Zero-point energy of ²⁴Mg¹²C⁺ from local energies

The ⁴Σ⁻ state of ²⁴Mg¹²C⁺, not rotating and with electron spin ignored, is modelled in cm⁻¹ on the whole line by

H = −10.2 d²/dx² + V, V = 10340y² + 2600y³ + 500y⁴, y = 1 − e⁻ˣ < 1.

Here x = 2.2(r − 1.982) for a bond length r in Å, and the reduced mass 7.9983 u gives the kinetic coefficient K = 10.2. V was fitted to CCSD(T)/def2-TZVPP energies from 1.72 to 2.54 Å (rms error 30 cm⁻¹ about its unrounded minimum) and made to keep a single well outside that range; the rounded numbers define H.

Enclose the lowest eigenvalue E₀, and test the spectroscopic formulas for ²⁴Mg¹²C⁺ against it. All claims are about this model, not about experiment.

Bounds, including any figure marked "at least", are rounded outwards (lower ones down, upper ones up). Slacks and percentages come from the printed numbers.

Expanding, V = 10340(x² − 0.7485x³ + 0.2545x⁴ + …). Perturbation theory then gives levels Y₀₀ + ωₑ(v + ½) − ωₑxₑ(v + ½)², with ωₑ = 2√(10.2·10340) = 649.51674, ωₑxₑ = 6.82218 and Dunham's constant Y₀₀ = −0.27671.

A Morse curve D(y − η)² has levels (2v + 1)√(KD)(1 − η) − K(v + ½)². With D = 7006 and η = −0.0086, V minus that curve is about −0.5182 − 120.5y + 3334y² + 2600y³ + 500y⁴, which is at least −1.6 (lowest at y = 0.018). So

E₀ ≥ √(10.2·7006)·1.0086 − 10.2/4 − 1.6 ≥ 265.4.

For A = d/dx + W(y), H = K A†A + U with U = V − KW² + K(1 − y)dW/dy, so E₀ ≥ min U. A linear W repeats the Morse comparison. A term wy² in W would cancel the 2600y³ at w ≈ 4.01, and keeps U bounded below for |w| < √(500/10.2) = 7.00. Take

W = −0.37397 + 31.777y + 3.999y²,
U ≈ 322.699 − 0.1194y − 10.8y² + 7.645y³ + 336.9y⁴.

U has minima 322.611 at y = −0.133 and 322.612 at y = 0.121, so E₀ ≥ 322.61. That removes 99.7% of the Morse bound's slack. It is still 0.17 under the best upper bound below, 322.780160. In an uncertified grid solution the discarded K⟨A†A⟩ accounts for 0.00028 cm⁻¹, and the rest is the mean of U above the bound.

From above, take φ = exp(−31.49x − 31.8e⁻ˣ). Integrating by parts, 63.6⟨yⁿ⁺¹⟩ = (0.62 − n)⟨yⁿ⟩ + n⟨yⁿ⁻¹⟩, so ⟨y⟩ = 0.009748, ⟨y²⟩ = 0.01566503, ⟨y³⟩ = −3.33×10⁻⁵ and ⟨y⁴⟩ = 0.0007402. The kinetic energy is 10.2·31.49/2, and

E₀ ≤ ⟨H⟩ ≈ 160.5990 + 161.9764 − 0.0867 + 0.3701, at most 322.859.

The local energy Hφ/φ ≈ 323.38 − 123.3y + 25.35y² + 2600y³ + 500y⁴ has variance σ² = 156.16. Also V ≥ 7090(y + 0.024)² − 13, which puts E₁ above 790.1. Temple's inequality, E₀ ≥ ⟨H⟩ − σ²/(E₁ − ⟨H⟩), then lowers ⟨H⟩ by 156.16/(790.1 − 322.859) ≈ 0.3342, to E₀ ≥ 322.524.

Now multiply φ by a polynomial F(y). Any positive ψ gives Barta's bound E₀ ≥ min Hψ/ψ, which is the factorization with W = −ψ′/ψ; a linear program chooses F for it. Temple's bound uses the F of lowest energy (Ritz's). Each slack is the distance below 322.780160, relative to the anharmonic shift |E₀ − ωₑ/2| = 1.98.

degree ≤ | Barta | slack | Temple | slack | Ritz (upper) | time
0 | −37369.4 | 1900000% | 322.524 | 13% | 322.859 | 300 ms
2 | −22637.4 | 1160000% | 322.54 | 12% | 322.856 | 400 ms
4 | −12935.9 | 670000% | 322.7782 | 0.099% | 322.78045 | 500 ms
6 | −5768.7 | 308000% | 322.780145 | 0.00076% | 322.780162 | 900 ms
8 | −1280.8 | 81000% | 322.780158 | 0.00010% | 322.780160 | 1.4 s

Barta's certificate for degree ≤ 6 is F = 1 + 3.9488y + 6.4777y² + 5.5722y³ + 2.643y⁴ + 0.6553y⁵ + 0.06664y⁶. Its local energy dips to −5755.78 at y = −3.825, −5768.65 at y = −2.285, −5736.43 at y = −1.463 and −5750.80 at y = −0.776, while φ has an rms width of 0.12 in y. Sturm's theorem shows that neither F nor (H + 5768.7)(Fφ)/φ has a root with y ≤ 1.

No Barta bound in the table passes Temple's for φ alone. For ²⁴Mg¹²C⁺ the best enclosure is 322.780158 ≤ E₀ ≤ 322.780160 cm⁻¹. Hence ωₑ/2 = 324.76 is too high by at least 1.9, ωₑ/2 − ωₑxₑ/4 = 323.053 is too high by at least 0.27 and ωₑ/2 − ωₑxₑ/4 + Y₀₀ = 322.77612 is too low by at least 0.0040.

Gaps and ratios use the printed bounds unless stated. Intermediate decimals and uncertified values are each rounded from full precision, but the tested formulas use the printed constants. The final lower bound is the table's at degree 8, and the worked certificates are lower rungs.